Temple and Lehmann bounds for a double Gaussian well in the s wave

In the continuum in three dimensions, H = −∇² + V(r) (ħ = 1, mass ½), with V(r) = −50e^(−r²) + 20e^(−4r²). Bound the lowest level E with ℓ = 0, using N-term polynomials in r times r e^(−2.5r) or in r² times r e^(−2r²) as reduced radial functions. Errors are relative to the binding energy.

Bounds are rounded outwards (lower ones down, upper ones up), and Temple's parameter ρ is rounded down. Errors and the gap come from the printed numbers.

Temple's bound, E ≥ ⟨H⟩ − σ²/(ρ − ⟨H⟩) with σ² = ⟨H²⟩ − ⟨H⟩², follows from (H − E)(H − ρ) ≥ 0. It needs a ρ above ⟨H⟩ and no higher than the rest of this sector's spectrum. Interval arithmetic shows V ≥ −0.03 − 43.88309541 sech²(0.99r). That Pöschl–Teller potential, a constant plus α²s(s − 1)/sinh²(αr) − α²b(b + 1) sech²(αr) with α = 0.99, s = 1 and b = 6.21, adds −α²(b − s − 2n)² to that constant for n nodes. It therefore has its second level at −0.03 − (0.99·3.21)² ≈ −10.13, so take ρ = −10.2. For reference, node counting gives −22.7488969 < E < −22.7488968. The tables give the N-term Ritz upper bound, that state's variance and Temple bound, and Lehmann's lower bound. Brackets give errors from the middle of the node count's interval.

For u = r e^(−2.5r), Hu/u = 5/r − 6.25 − 50e^(−r²) + 20e^(−4r²). ⟨1/r⟩ = 5/2 = 2.5, ⟨e^(−r²)⟩ ≈ 0.6906476 and ⟨e^(−4r²)⟩ ≈ 0.3697075, so ⟨H⟩ ≈ −20.8882. The square is 25/r² − 62.5/r + 39.0625 − 500e^(−r²)/r + 625e^(−r²) + 2500e^(−2r²) + 200e^(−4r²)/r − 250e^(−4r²) − 2000e^(−5r²) + 400e^(−8r²), so ⟨H²⟩ ≈ 312.50 − 156.25 + 39.06 − 1029.51 + 431.65 + 1336.37 + 289.16 − 92.43 − 640.09 + 90.71 ≈ 581.2 and σ² ≈ 144.9. Temple subtracts 144.9/10.69 ≈ 13.55.
With u normalized and ru added, the matrices of 1, H and H² are S ≈ [[1, 0.6], [0.6, 0.48]], H ≈ [[−20.8882, −12.7623], [−12.7623, −8.10554]] and G ≈ [[581.183, 254.166], [254.166, 182.405]]. From the unrounded entries, Ritz's equation is λ² + 23.4760λ + 53.6157 ≈ 0. Lehmann's bound, the best Temple bound in the span, is the root below ρ of det(G − ρH − λ(H − ρS)), here λ² − 61.1527λ − 2173.91 ≈ 0.
N | Ritz | its σ² | its Temple bound | Lehmann
1 | −20.8 (8.6%) | 145 | −34.5 (52%) | −34.5 (52%)
2 | −20.9 (8.1%) | 124.3 | −32.6 (43%) | −25.2 (11%)
3 | −22.259 (2.2%) | 15.33 | −23.54 (3.5%) | −23.46 (3.1%)
4 | −22.59 (0.70%) | 35.2 | −25.5 (12%) | −23.45 (3.1%)
6 | −22.669 (0.35%) | 8.19 | −23.33 (2.6%) | −22.91 (0.71%)
8 | −22.738 (0.048%) | 5.82 | −23.21 (2.0%) | −22.846 (0.43%)
At N = 8 (1.7 s), the Ritz state's innermost 1% of probability carries 85% of σ², and its outermost 1% carries 1%.

For u = r e^(−2r²), Hu/u = 12 − 16r² − 50e^(−r²) + 20e^(−4r²). ⟨r²⟩ = 3/8 = 0.375, ⟨e^(−r²)⟩ = 8√5/25 ≈ 0.7155418 and ⟨e^(−4r²)⟩ = √2/4 ≈ 0.3535534, so ⟨H⟩ ≈ −22.70602. The square is 144 − 384r² + 256r⁴ − 1200e^(−r²) + 1600r²e^(−r²) + 2500e^(−2r²) + 480e^(−4r²) − 640r²e^(−4r²) − 2000e^(−5r²) + 400e^(−8r²), so ⟨H²⟩ ≈ 144.0000 − 144.0000 + 60.0000 − 858.6501 + 343.4600 + 1360.8276 + 169.7056 − 42.4264 − 592.5926 + 76.9800 ≈ 517.304 and σ² ≈ 1.741. Temple subtracts 1.741/12.51 ≈ 0.1392.
Adding r²u gives S ≈ [[1, 0.375], [0.375, 0.234375]], H ≈ [[−22.706, −8.6573], [−8.6573, −3.92099]] and G ≈ [[517.304, 197.98], [197.98, 80.3578]]. From the unrounded entries, Ritz's equation is λ² + 29.33056λ + 150.2003 ≈ 0. Lehmann's is λ² + 28.00110λ + 117.9101 ≈ 0.
N | Ritz | its σ² | its Temple bound | Lehmann
1 | −22.706 (0.19%) | 1.74 | −22.846 (0.43%) | −22.846 (0.43%)
2 | −22.719 (0.13%) | 1.49 | −22.839 (0.40%) | −22.839 (0.40%)
3 | −22.725 (0.11%) | 1.23 | −22.824 (0.33%) | −22.822 (0.32%)
4 | −22.7436 (0.023%) | 0.359 | −22.773 (0.11%) | −22.771 (0.097%)
6 | −22.748639 (0.0011%) | 0.0234 | −22.7506 (0.0075%) | −22.7504 (0.0066%)
8 | −22.7488920 (0.000021%) | 0.000535 | −22.748935 (0.00017%) | −22.748930 (0.00015%)
At N = 8 (60 ms), the Ritz state's innermost 1% of probability carries under 1% of σ², and its outermost 1% carries 51%. The node count's ρ = −7.1 would take Lehmann's bound to −22.748921 (0.00011%).

With ρ = −10.2, the tables give at best −22.748930 ≤ E ≤ −22.7488920, a gap of 0.00017%.